Temple's bound as a function of the coupling for a hindered plane rotor

(a) A plane rotor has H = −d²/dθ² + V with V = gP and P = −(1/2) cos θ − (1/2) cos 3θ, on 2π-periodic functions and in units of its rotational constant. E₀ is its lowest energy. Enclose E₀ by explicit functions of a small g ≥ 0.
(b) As in (a), with P = −4 cos θ − cos 3θ.

Bounds are rounded outwards (lower ones down, upper ones up). Percentage gaps come from the rounded numbers as printed.

(a) The ground state has no node, so work among states even in θ. Put c = cos θ ∈ [−1, 1].

At g = 0, φ = 1 has energy 0 and the next level is 1. As
  P + 1 = −2c³ + c + 1 = (1 − c)[2(c + 1/2)² + 1/2] ≥ 0
the next level stays at or above 1 − g. Averaging over the normalized measure, ⟨cⁿ⁺²⟩/⟨cⁿ⟩ = (n + 1)/(n + 2) and odd moments vanish, so ⟨c²⟩ = 1/2, ⟨c⁴⟩ = 3/8, ⟨c⁶⟩ = 5/16, ⟨c⁸⟩ = 35/128, ⟨c¹⁰⟩ = 63/256 and ⟨c¹²⟩ = 231/1024. Then
  ⟨P⟩ = ⟨−2c³ + c⟩ = 0
  ⟨P²⟩ = ⟨4c⁶ − 4c⁴ + c²⟩ = 5/4 − 3/2 + 1/2 = 1/4
so for g < 1, Temple's inequality puts E₀ between η = 0 and η − (1/4)g²/(1 − g).

The state ψ = (1 + gh)φ with h = 2c³/9 + c/3 has ⟨h⟩ = 0 and cancels the first order, leaving (H − η)ψ = g²Rφ with R = Ph = −4c⁶/9 − 4c⁴/9 + c²/3. Here
  ⟨h²⟩ = ⟨4c⁶/81 + 4c⁴/27 + c²/9⟩ = 5/324 + 1/18 + 1/18 = 41/324
  ⟨R⟩ = ⟨−4c⁶/9 − 4c⁴/9 + c²/3⟩ = −5/36 − 1/6 + 1/6 = −5/36
  ⟨hR⟩ = ⟨−8c⁹/81 − 20c⁷/81 − 2c⁵/27 + c³/9⟩ = 0
  ⟨R²⟩ = ⟨16c¹²/81 + 32c¹⁰/81 − 8c⁸/81 − 8c⁶/27 + c⁴/9⟩ = 77/1728 + 7/72 − 35/1296 − 5/54 + 1/24 = 331/5184
So the squared norm is N = 1 + 41g²/324, and the form of H − η is q = −5g²/36. With Δ = 1 − g, Temple's inequality reads (Δq − g⁴⟨R²⟩)/(ΔN − q) ≤ E₀ − η ≤ q/N while ΔN > q, that is
  (−5g²/36 + 5g³/36 − 331g⁴/5184)/(1 − g + 43g²/162 − 41g³/324) ≤ E₀ − η ≤ (−5g²/36)/(1 + 41g²/324)
Both sides start with the second-order term −5g²/36.

At three couplings, the last bounds on E₀ and their gap as a share of the second-order term are
g | lower | upper | numerical (uncertified) | size of that term | gap
1/10 | −0.0013921 | −0.0013871 | −0.0013881 | 0.00139 | 0.36%
1/4 | −0.008841 | −0.008612 | −0.008649 | 0.00868 | 2.6%
1/2 | −0.0388 | −0.0336 | −0.0342 | 0.0347 | 15%

(b) At g = 0, φ = 1 has energy 0 and the next level is 1. As
  P + 5 = −4c³ − c + 5 = (1 − c)[4(c + 1/2)² + 4] ≥ 0
the next level stays at or above 1 − 5g. Averaging over the normalized measure, ⟨cⁿ⁺²⟩/⟨cⁿ⟩ = (n + 1)/(n + 2) and odd moments vanish, so ⟨c²⟩ = 1/2, ⟨c⁴⟩ = 3/8, ⟨c⁶⟩ = 5/16, ⟨c⁸⟩ = 35/128, ⟨c¹⁰⟩ = 63/256 and ⟨c¹²⟩ = 231/1024. Then
  ⟨P⟩ = ⟨−4c³ − c⟩ = 0
  ⟨P²⟩ = ⟨16c⁶ + 8c⁴ + c²⟩ = 5 + 3 + 1/2 = 17/2
so for g < 1/5, Temple's inequality puts E₀ between η = 0 and η − (17/2)g²/(1 − 5g).

The state ψ = (1 + gh)φ with h = 4c³/9 + 11c/3 has ⟨h⟩ = 0 and cancels the first order, leaving (H − η)ψ = g²Rφ with R = Ph = −16c⁶/9 − 136c⁴/9 − 11c²/3. Here
  ⟨h²⟩ = ⟨16c⁶/81 + 88c⁴/27 + 121c²/9⟩ = 5/81 + 11/9 + 121/18 = 1297/162
  ⟨R⟩ = ⟨−16c⁶/9 − 136c⁴/9 − 11c²/3⟩ = −5/9 − 17/3 − 11/6 = −145/18
  ⟨hR⟩ = ⟨−64c⁹/81 − 1072c⁷/81 − 1540c⁵/27 − 121c³/9⟩ = 0
  ⟨R²⟩ = ⟨256c¹²/81 + 4352c¹⁰/81 + 19552c⁸/81 + 2992c⁶/27 + 121c⁴/9⟩ = 77/108 + 119/9 + 21385/324 + 935/27 + 121/24 = 77507/648
So the squared norm is N = 1 + 1297g²/162, and the form of H − η is q = −145g²/18. With Δ = 1 − 5g, Temple's inequality reads (Δq − g⁴⟨R²⟩)/(ΔN − q) ≤ E₀ − η ≤ q/N while ΔN > q, that is
  (−145g²/18 + 725g³/18 − 77507g⁴/648)/(1 − 5g + 1301g²/81 − 6485g³/162) ≤ E₀ − η ≤ (−145g²/18)/(1 + 1297g²/162)
Both sides start with the second-order term −145g²/18.

At three couplings, the last bounds on E₀ and their gap as a share of the second-order term are
g | lower | upper | numerical (uncertified) | size of that term | gap
1/51 | −0.0030966 | −0.0030875 | −0.0030896 | 0.00310 | 0.29%
1/20 | −0.02019 | −0.01974 | −0.01983 | 0.0201 | 2.2%
1/10 | −0.0842 | −0.0745 | −0.0760 | 0.0806 | 12%